A band-filling lower bound for the Hubbard model on the Shastry–Sutherland lattice at n = 1

Spin-½ electrons move on an infinite two-dimensional lattice with sites A, B, C and D in each cell. Each cell's bonds, with the far end's cell offset in brackets, are of two types:
  α (sides): A–B, A–C, B–D, C–D, B–A(1,0), D–C(1,0), C–A(0,1), D–B(0,1), with t = 1
  β (dimers): A–D, B–C(1,−1), with t = 2
Each site has five bonds.

  H = −Σ_bonds t T_ij + Σ_sites U d_i,

with T_ij = Σ_σ (c†_iσ c_jσ + h.c.), n_i = n_i↑ + n_i↓ and d_i = n_i↑ n_i↓. Here U = 1. There is n = 1 electron per site, and e is the ground-state energy per site. How well does Pauli's principle for the Hubbard operators bound e?

Bounds are rounded outwards (lower ones down, upper ones up). Gaps and percentages come from the printed numbers.

All sites are equivalent, so a ground state averaged over lattice symmetries and spin rotations has ⟨n_iσ⟩ = 1/2. Split c_σ into ξ_σ = c_σ(1 − n_−σ) and η_σ = c_σ n_−σ. Their mean anticommutators are 1/2 and 1/2, with no cross term. On a site Σ_σ η†η = 2d and ξ†η = 0, so for any μ and λ, H − μN is a quadratic form in (ξ, η). Each level ε of the hopping matrix gives it the block [[ε − μ, ε − λ], [ε − λ, ε − μ + 0.5]]. Since 0 ≤ A†A ≤ {A, A†} for any sum A of these operators, the matching block of occupations lies between 0 and diag(1/2, 1/2). Its least energy f is the sum of the negative eigenvalues of that diagonal matrix times the form's block. They solve E² − τE + D = 0, with τ the product's trace and D its determinant. With both spins,
  e ≥ μ + 2 avg f(ε),
where avg is the mean over the levels.

At wave vector k the levels solve ε⁴ − (16 + 4 cos k₁ + 4 cos k₂)ε² + (16 + 16 cos k₁ + 16 cos k₂ + 8 cos(k₁ + k₂) + 8 cos(k₁ − k₂))ε + 20 − 16 cos k₁ − 16 cos k₂ + 2 cos 2k₁ − 20 cos(k₁ + k₂) − 20 cos(k₁ − k₂) + 2 cos 2k₂ = 0. Let w sum the products of t over the walks of j steps from A to each site. By j:
    1: 2 on D; 1 on B(−1,0), C(0,−1), B, C. Σw² = 8.
    2: 8 on A; 2 on D(−1,−1), B(−1,0), D(−1,0), B(−1,1), C(0,−1), D(0,−1), B, C, D, B(0,1), C(1,−1), C(1,0); 1 on A(−1,0), A(0,−1), A(0,1), A(1,0). Σw² = 116.
    3: 24 on D; 17 on 4 sites; 12 on A; 8 on D(−1,0), D(0,−1); 7 on 4 sites; 6 on 4 sites; 4 on 5 sites; 3 on 4 sites; 2 on 4 sites; 1 on 4 sites. Σw² = 2480.
    4: 116 on A; 72 on D; 64 on 4 sites; 56 on D(−1,0), D(0,−1); 52 on 4 sites; 48 on D(−1,−1); 40 on 4 sites; 20 on D(0,1), D(1,0); 16 on 4 sites; 14 on 4 sites; 12 on 6 sites; 8 on 5 sites; 4 on 12 sites; 1 on 4 sites. Σw² = 64804.
    5: 464 on D; 400 on A; 388 on 4 sites; 276 on D(−1,0), D(0,−1); 250 on 4 sites; 220 on 4 sites; 188 on D(−1,−1); 156 on D(0,1), D(1,0); 136 on A(−1,−1), A(1,1); 130 on 4 sites; 104 on A(−1,1), A(1,−1); 100 on D(−1,1), D(1,−1); 81 on 4 sites; 50 on 4 sites; 44 on D(1,1); 38 on D(−2,0), D(0,−2); 37 on 4 sites; 32 on D(−2,−1), D(−1,−2); 26 on 4 sites; 20 on 4 sites; 12 on 6 sites; 8 on 9 sites; 6 on D(0,2), D(2,0); 5 on 4 sites; 4 on D(−1,2), D(2,−1); 1 on 4 sites. Σw² = 1858208.
The moment M_j = avg ε^j is (−1)^j w at the start, and M_2j = Σw². These and longer walks give M_1 = 0, M_2 = 8, M_3 = −12, M_4 = 116, M_5 = −400, M_6 = 2480, M_7 = −11592 and M_8 = 64804.

A site's |t| add up to 6, so x = ε/6 lies in [−1, 1], and any polynomial p(x) ≤ f there gives a bound. It suffices that p ≤ 0, p ≤ τ and p² − τp + D ≥ 0, which exact root isolation confirms. The mean of x^j is M_j/6^j, shown rounded where it is long.
  μ = 0.2, λ = 0: τ = ε + 0.05, D = 0.025ε − 0.015, p = −3.174x² + 2.979x − 0.7, and 0.2 + 2(−0.7 − 3.174 × 2/9) gives e ≥ −2.6107.
  μ = 1.5, λ = 1.3: τ = ε − 1.25, D = 0.025ε − 0.0475, p = −2.025x⁴ − 4.109x³ − 2.808x² + 5.26x − 1.347, and 1.5 + 2(−1.347 − 2.808 × 2/9 − 4.109 × (−1/18) − 2.025 × 29/324) gives e ≥ −2.3480.
  μ = 1.5, λ = 1.2: τ = ε − 1.25, D = −0.025ε + 0.015, p = 2.404x⁶ + 3.651x⁵ − 1.512x⁴ − 5.319x³ − 3.227x² + 5.279x − 1.305, and 1.5 + 2(−1.305 − 3.227 × 2/9 − 5.319 × (−1/18) − 1.512 × 29/324 + 3.651 × (−25/486) + 2.404 × 0.053155) gives e ≥ −2.3440.
For the last, with each entry rounded from its exact value:
ε | τ | D | roots | f | p
−6 | −7.250 | 0.165 | −7.227, −0.023 | −7.250 | −7.251
−4.5 | −5.750 | 0.128 | −5.728, −0.022 | −5.750 | −5.752
−3 | −4.250 | 0.090 | −4.229, −0.021 | −4.250 | −4.257
−1.5 | −2.750 | 0.053 | −2.731, −0.019 | −2.750 | −2.752
0 | −1.250 | 0.015 | −1.238, −0.012 | −1.250 | −1.305
1.5 | 0.250 | −0.023 | −0.070, 0.320 | −0.070 | −0.272
3 | 1.750 | −0.060 | −0.034, 1.784 | −0.034 | −0.080
4.5 | 3.250 | −0.098 | −0.030, 3.280 | −0.030 | −0.589
6 | 4.750 | −0.135 | −0.028, 4.778 | −0.028 | −0.029

Upper bounds come from trial states. Uncorrelated sites, filled at random so as to minimize just the on-site terms, have energy 0. A Hartree–Fock state with no appreciable local spins and about equal densities on all sites gives e ≤ −2.2498. Separate strips holding 13/15 of the bonds, in matrix-product states of bond dimension 50, give e ≤ −2.1423. A gap is the distance from a lower bound to −2.2498, relative to the energy 2.2498 gained over the uncorrelated sites.

Higher degrees use longer walks:
highest degree allowed | μ | λ | lower bound | gap | seconds
2 | 0.2 | 0 | −2.6107 | 16% | 0.2
4 | 1.5 | 1.3 | −2.3480 | 4.4% | 0.4
6 | 1.5 | 1.2 | −2.3440 | 4.2% | 0.3
8 | 1.28 | 1.03 | −2.3049 | 2.4% | 0.3
12 | 1.55 | 1.31 | −2.2821 | 1.4% | 0.5
16 | 1.67 | 1.42 | −2.2794 | 1.3% | 0.6
24 | 1.65 | 1.41 | −2.2763 | 1.2% | 1

Bounding the two parts of H separately gives −2.5032 for the free band (at degree 24) and 0 for the on-site term, a gap of 11%. The table's last row closes 90% of that. With λ = μ, so that no multiple of ξ†η = 0 is added to H − μ Σ c†c, degree 24 gives −2.3836 in place of −2.2763.

Anderson's bound instead spreads one cell of H − μN over equivalent terms of an operator h on the sites A00 B00 C00 D00 B01 C10, numbered from 1, and takes its lowest level over all particle numbers. Sites are named by position, so B10 is site B of cell (1,0). The best weights, at μ = 1.51, round to
  h = −2.27(T_12 + T_13)/2 − 4(T_24 + T_34)/2 − 1.73(T_45 + T_46)/2 − 4.13 T_14 + 0.13 T_56 + 1.3 d_1 + 0.37(d_2 + d_3)/2 + 2.33 d_4 − 2.79 n_1 − 0.21(n_2 + n_3)/2 − 3.3 n_4 + 0.26(n_5 + n_6)/2.
With 0, 1, 2, … electrons the lowest levels are about 0.00, −8.48, −16.28, −16.369, −16.389, −16.390, −16.390, −16.390, −16.389, −15.58, −14.60, −11.68, −8.08. The proved minimum gives e ≥ [−16.3904 + 1.51 × 4]/4 = −2.5876. A separate certificate, not shown, has less rounded coefficients, and its own minimum over all particle numbers gives −2.5872.
Below, n varies, and new upper bounds are from mean-field states.
n | separate parts | degree 24 | cluster | upper bound
1/4 | −1.2333 | −1.2218 | −1.4870 | −1.2120
1/2 | −2.0115 | −1.9611 | −2.3559 | −1.9378
3/4 | −2.4776 | −2.3521 | −2.6064 | −2.3274
1 | −2.5032 | −2.2763 | −2.5872 | −2.2498
The cluster never beats the degree-24 bound here.

Result: −2.2763 ≤ e ≤ −2.2498, a gap of 1.2%. The lower bound comes from band filling at degree 24, by a separate certificate that is not shown.